Temple and Lehmann bounds for a donor with a Gaussian central cell in two dimensions, |m| = 1

In the continuum in two dimensions, H = −½∇² + V(r) in atomic units, with V(r) = −1/r − 8e^(−4r²). Bound the lowest level E with |m| = 1, using N-term polynomials in r times r^(3/2) e^(−1.75r) or in r² times r^(3/2) e^(−0.3r²) as reduced radial functions. Errors are relative to the binding energy.

Bounds are rounded outwards (lower ones down, upper ones up), and Temple's parameter ρ is rounded down. Errors and the gap come from the printed numbers.

Temple's bound, E ≥ ⟨H⟩ − σ²/(ρ − ⟨H⟩) with σ² = ⟨H²⟩ − ⟨H⟩², follows from (H − E)(H − ρ) ≥ 0. It needs a ρ above ⟨H⟩ and no higher than the rest of this sector's spectrum. Interval arithmetic shows V + 0.375/r² ≥ −0.214 − 0.030995055/sinh²(0.87r) − 4.567929345 sech²(0.87r). That Pöschl–Teller potential, a constant plus ½[α²s(s − 1)/sinh²(αr) − α²b(b + 1) sech²(αr)] with α = 0.87, s = 0.91 and b = 3.01, adds ½[−α²(b − s − 2n)²] to that constant for n nodes. It therefore has its second level at −0.214 + ½[−(0.87·0.1)²] ≈ −0.2178, so take ρ = −0.22. For reference, node counting gives −0.508396 < E < −0.508395. The tables give the N-term Ritz upper bound, that state's variance and Temple bound, and Lehmann's lower bound. Brackets give errors from the middle of the node count's interval.

For u = r^(3/2) e^(−1.75r), Hu/u = 1.625/r − 1.53125 − 8e^(−4r²). ⟨1/r⟩ = 7/6 ≈ 1.1666667 and ⟨e^(−4r²)⟩ ≈ 0.10484803, so ⟨H⟩ ≈ −0.474201. The square is 2.640625/r² − 4.9765625/r + 2.3447265625 − 26e^(−4r²)/r + 24.5e^(−4r²) + 64e^(−8r²), so ⟨H²⟩ ≈ 5.3912760 − 5.8059896 + 2.3447266 − 6.7698269 + 2.5687766 + 2.8446815 ≈ 0.57364 and σ² ≈ 0.3488. Temple subtracts 0.3488/0.2542 ≈ 1.372.
With u normalized and ru added, the matrices of 1, H and H² are S ≈ [[1, 1.14286], [1.14286, 1.63265]], H ≈ [[−0.474201, −0.539166], [−0.539166, −0.381052]] and G ≈ [[0.573644, 0.404928], [0.404928, 1.70617]]. From the unrounded entries, Ritz's equation is λ² − 0.236185λ − 0.336889 ≈ 0. Lehmann's bound, the best Temple bound in the span, is the root below ρ of det(G − ρH − λ(H − ρS)), here λ² − 3.33919λ − 8.79696 ≈ 0.
N | Ritz | its σ² | its Temple bound | Lehmann
1 | −0.474 (6.8%) | 0.349 | −1.85 (264%) | −1.85 (264%)
2 | −0.474 (6.8%) | 0.3524 | −1.87 (268%) | −1.74 (242%)
3 | −0.5000 (1.7%) | 0.596 | −2.63 (417%) | −1.61 (217%)
4 | −0.5012 (1.4%) | 0.461 | −2.15 (323%) | −0.951 (87%)
6 | −0.5050 (0.67%) | 0.1507 | −1.034 (103%) | −0.619 (22%)
8 | −0.50783 (0.11%) | 0.0129 | −0.553 (8.8%) | −0.544 (7.0%)
At N = 8 (1.5 s), the Ritz state's innermost 1% of probability carries 35% of σ², and its outermost 1% carries 1%. The node count's ρ = −0.118 would take Lehmann's bound to −0.529 (4.1%).

For u = r^(3/2) e^(−0.3r²), Hu/u = −1/r + 1.2 − 0.18r² − 8e^(−4r²). ⟨1/r⟩ = √15 √π/10 ≈ 0.6864684, ⟨r²⟩ = 10/3 ≈ 3.333333 and ⟨e^(−4r²)⟩ = 9/529 ≈ 0.01701323, so ⟨H⟩ ≈ −0.222574. The square is 1/r² − 2.4/r + 1.44 + 0.36r − 0.432r² + 0.0324r⁴ + 16e^(−4r²)/r − 19.2e^(−4r²) + 2.88r²e^(−4r²) + 64e^(−8r²), so ⟨H²⟩ ≈ 0.600000 − 1.647524 + 1.440000 + 0.617822 − 1.440000 + 0.540000 + 0.517405 − 0.326654 + 0.021304 + 0.311520 ≈ 0.63387 and σ² ≈ 0.5843. Temple subtracts 0.5843/0.002574 ≈ 227.0.
Adding r²u gives S ≈ [[1, 3.33333], [3.33333, 16.6667]], H ≈ [[−0.222574, −0.775348], [−0.775348, −0.522639]] and G ≈ [[0.633872, 0.728362], [0.728362, 4.17299]]. From the unrounded entries, Ritz's equation is λ² − 0.168619λ − 0.0872708 ≈ 0. Lehmann's is λ² + 190.224λ − 209.196 ≈ 0.
N | Ritz | its σ² | its Temple bound | Lehmann
1 | −0.22257 (56%) | 0.5843 | −228 (44700%) | −228 (44700%)
2 | −0.2229 (56%) | 0.557 | −193 (37900%) | −192 (37700%)
3 | −0.31214 (39%) | 0.6199 | −7.04 (1280%) | −5.55 (992%)
4 | −0.3189 (37%) | 0.723 | −7.63 (1400%) | −5.55 (992%)
6 | −0.3678 (28%) | 0.864 | −6.22 (1120%) | −3.71 (630%)
8 | −0.4027 (21%) | 0.925 | −5.47 (976%) | −2.98 (486%)
At N = 8 (50 ms), the Ritz state's innermost 1% of probability carries 43% of σ², and its outermost 1% carries 2%.

With ρ = −0.22, the tables give at best −0.544 ≤ E ≤ −0.50783, a gap of 7.1%.